Completing the square for He₂H₂⁵⁺ as a rectangle

Nuclei 1,2 (charge 1) are at height z = 0.8, 0.4 from the z axis, at azimuths 0° and 180°; nuclei 3,4 (charge 2) are at height z = −0.8, 0.4 from the z axis, at azimuths 0° and 180°. They are held fixed. An electron in ℝ³, at distances r₁, …, r₄ from them, has H = −½Δ − 1/r₁ − 1/r₂ − 2/r₃ − 2/r₄ in atomic units. We bound its ground energy E from below by an inequality that holds point by point.

Bounds are rounded outwards (lower ones down, upper ones up). Gaps, and the percentages of them closed, come from the printed numbers.

For any real vector field F, ‖∇ψ + Fψ‖² ≥ 0 shows that E is at least the infimum of W = V + ½div F − ½|F|², V being H's potential. With unit vectors uᵢ pointing away from the nuclei, div uᵢ = 2/rᵢ. So F = u₁ + u₂ + 2u₃ + 2u₄ cancels V exactly, but reaches |F| = 6 far away and proves only E ≥ −18.

The point group C₂v makes the sites within {1,2} and {3,4} equivalent. The distances are
site | to 1 | to 2 | to 3 | to 4
1 | 0 | 0.8 | 1.6 | 1.79
3 | 1.6 | 1.79 | 0 | 0.8

Keep those cusps but let F = Σ fᵢuᵢ weaken with tᵢ = rᵢ/(rᵢ + 1.2). Then V + ½div F = Σ [(fᵢ − Zᵢ)/rᵢ + ½uᵢ·∇fᵢ], Zᵢ being the charges. Tuning the coefficients, and then searching among round ones nearby, gives
f₁ = 1 − 2t₁ − 1.5t₁² + 2t₁t₂ − 0.5t₁t₃ + t₁t₄,
f₃ = 2 − 3t₃ − 4t₃² + 3.5t₃t₁ − t₃t₂ + 4t₃t₄,
and the others by symmetry. Far away every t is 1, so Σ fᵢ = 2×0 + 2×1.5 = 3 and W = −4.5. At some nearer points, in floating point, with W from the two rounded columns before it:
point | all tᵢ | all fᵢ | V + ½div F | ½F² | W
centroid | 0.43 0.43 0.43 0.43 | 0.33 0.33 1.17 1.17 | −4.738 | 1.147 | −5.885
midway 1–2 | 0.25 0.25 0.58 0.58 | 0.60 0.60 0.63 0.63 | −4.911 | 0.736 | −5.647
midway 3–4 | 0.58 0.58 0.25 0.25 | 0.08 0.08 1.61 1.61 | −4.990 | 0.013 | −5.003
midway 1–3 | 0.40 0.49 0.40 0.49 | 0.46 0.14 1.30 1.01 | −4.372 | 1.387 | −5.759
1.2 beyond 1, seen from the centroid | 0.50 0.59 0.69 0.71 | 0.40 0.09 0.78 0.92 | −1.862 | 2.316 | −4.178
At a nucleus W stays finite, but can depend on the direction of approach: −5.85 ± 0.48 at 1 and −5.77 ± 0.63 at 3. The lowest value that a search finds is −6.614, at the distances 1.6, 1.7, 0.43, 0.85 from the nuclei. Points prove nothing between them, so interval arithmetic covers space, up to symmetry, with about 30000 boxes, and proves W ≥ −6.62 in all of them and beyond. Hence E ≥ −6.62.

W is concave in the coefficients, so tuning them is a convex problem. The proved floors below come from unrounded coefficients, tuned with a penalty on their size and a margin far away to spare boxes; the last column is the optimum without those, on sample points and uncertified. If ten million boxes give no proof, the penalty is raised, and the table counts only the last try. Gaps are measured from the top of −6.0962 ≤ E ≤ −6.0861, which 15 Sturmian shells give in 1.3 s.
terms in fᵢ | coefficients | E ≥ | gap/(−E) | boxes | time | optimum
tᵢ | 2 | −10.04 | 65% | 2000 | 0.2 s | −9.99
up to tᵢ² | 4 | −8.58 | 41% | 4000 | 0.2 s | −8.49
up to tᵢ⁴ | 8 | −7.38 | 21% | 40000 | 0.3 s | −7.35
up to tᵢ², tᵢtⱼ | 10 | −6.49 | 6.6% | 100000 | 0.7 s | −6.46
up to tᵢ³, tᵢtⱼ | 12 | −6.3 | 3.5% | 200000 | 0.9 s | −6.29
up to tᵢ⁴, tᵢtⱼ, tᵢ²tⱼ, tᵢtⱼ² | 26 | −6.143 | 0.93% | 4000000 | 7.7 s | −6.132

From the optimum −8.49, two more powers of tᵢ close 47% of the gap, and the products tᵢtⱼ instead close 84%. Leaving out one product and its symmetric partners lowers the optimum −6.46 to −6.58 for t₁t₃ (1.6 apart), −6.55 for t₁t₄ (1.79 apart) and −6.54 for t₁t₂ (0.8 apart), but widens the fourth row's optimal gap by under a fifth for t₃t₄ (0.8 apart).